Inner projections for a two-electron quantum dot, with truncated Coulomb repulsion

Two electrons in ℝ² have H = ½(p₁² + p₂² + r₁² + r₂²) + V in oscillator units, with V = 3/(2 + r) at distance r. E is the lowest level with relative angular momentum 0 (a singlet) and an unexcited centre of mass.

Bounds are rounded outwards (lower ones down, upper ones up). Gaps come from the printed numbers.

Write the state as f(r) times the free exp(−r²/4). On f, H = 2 + K + V, and means ⟨…⟩ have the weight r exp(−r²/2). Here Krᵏ = k rᵏ − k² rᵏ⁻², so Kr² = −4 + 2r² and Kr³ = −9r + 3r³. Its levels are 0, 2, 4, … ⟨Krᵏ⟩ = 0 and ⟨r⟩ = μ = √(π/2) ≈ 1.253314 give ⟨r²⟩ = 2, ⟨r³⟩ = 3μ, ⟨r⁴⟩ = 8, ⟨r⁵⟩ = 15μ, ⟨r⁶⟩ = 48 and ⟨r⁷⟩ = 105μ.

Schwarz's inequality gives V ≥ |g⟩⟨g|/⟨g²/V⟩ for any g. Choosing g = (K − ε)f makes this weaker repulsion solvable: it lifts as many of K's levels above ε as the quadratic form G = ⟨fg⟩ + ⟨g²/V⟩ has negative directions. Try f = 1, with Kf = 0 and 1/V = (2 + r)/3:
⟨(2 + r)f²⟩ = ⟨2 + r⟩ = 2 + μ.
So G ≈ 1.0844ε² − ε, negative from 0 to 0.922. Hence E − 2 ≥ 0.922.

At ε = 0.942, one level must be lifted:
f = 1 + 0.083r² − 0.012r³
g = −1.274 + 0.108r + 0.087814r² − 0.024696r³
⟨fg⟩ ≈ ⟨−1.274 + 0.108r − 0.017928r² − 0.000444r³ + 0.00599256r⁴ − 0.00310354r⁵ + 0.000296352r⁶⟩ ≈ −1.17235
⟨g²/V⟩ ≈ ⟨1.08205 + 0.357569r − 0.233119r² − 0.0160999r³ + 0.0288824r⁴ − 0.00209922r⁵ − 0.00103917r⁶ + 0.000203297r⁷⟩ ≈ 1.17189.
G ≈ −0.00046 < 0, so E − 2 ≥ 0.942. Bazley's projection on 1, 2, 4, 8 and 16 of K's eigenfunctions gives 0.922, 0.9382, 0.9420, 0.94304 and 0.943302.

Building f from the first n of 1, r², r³, …, with Rayleigh–Ritz in the same, encloses E − 2. Gaps are relative to V's shift of this level, about 0.943.
n | lower | upper | gap | time
2 | 0.9382 | 0.9446 | 0.68% | 10 ms
3 | 0.9423 | 0.9436 | 0.14% | 10 ms
4 | 0.94320 | 0.94341 | 0.022% | 10 ms
6 | 0.9433829 | 0.9433893 | 0.00068% | 20 ms
8 | 0.94338879 | 0.94338899 | 2.1×10⁻⁵% | 30 ms
12 | 0.94338897644 | 0.94338897662 | 1.9×10⁻⁸% | 60 ms
So 2.94338897644 ≤ E ≤ 2.94338897662.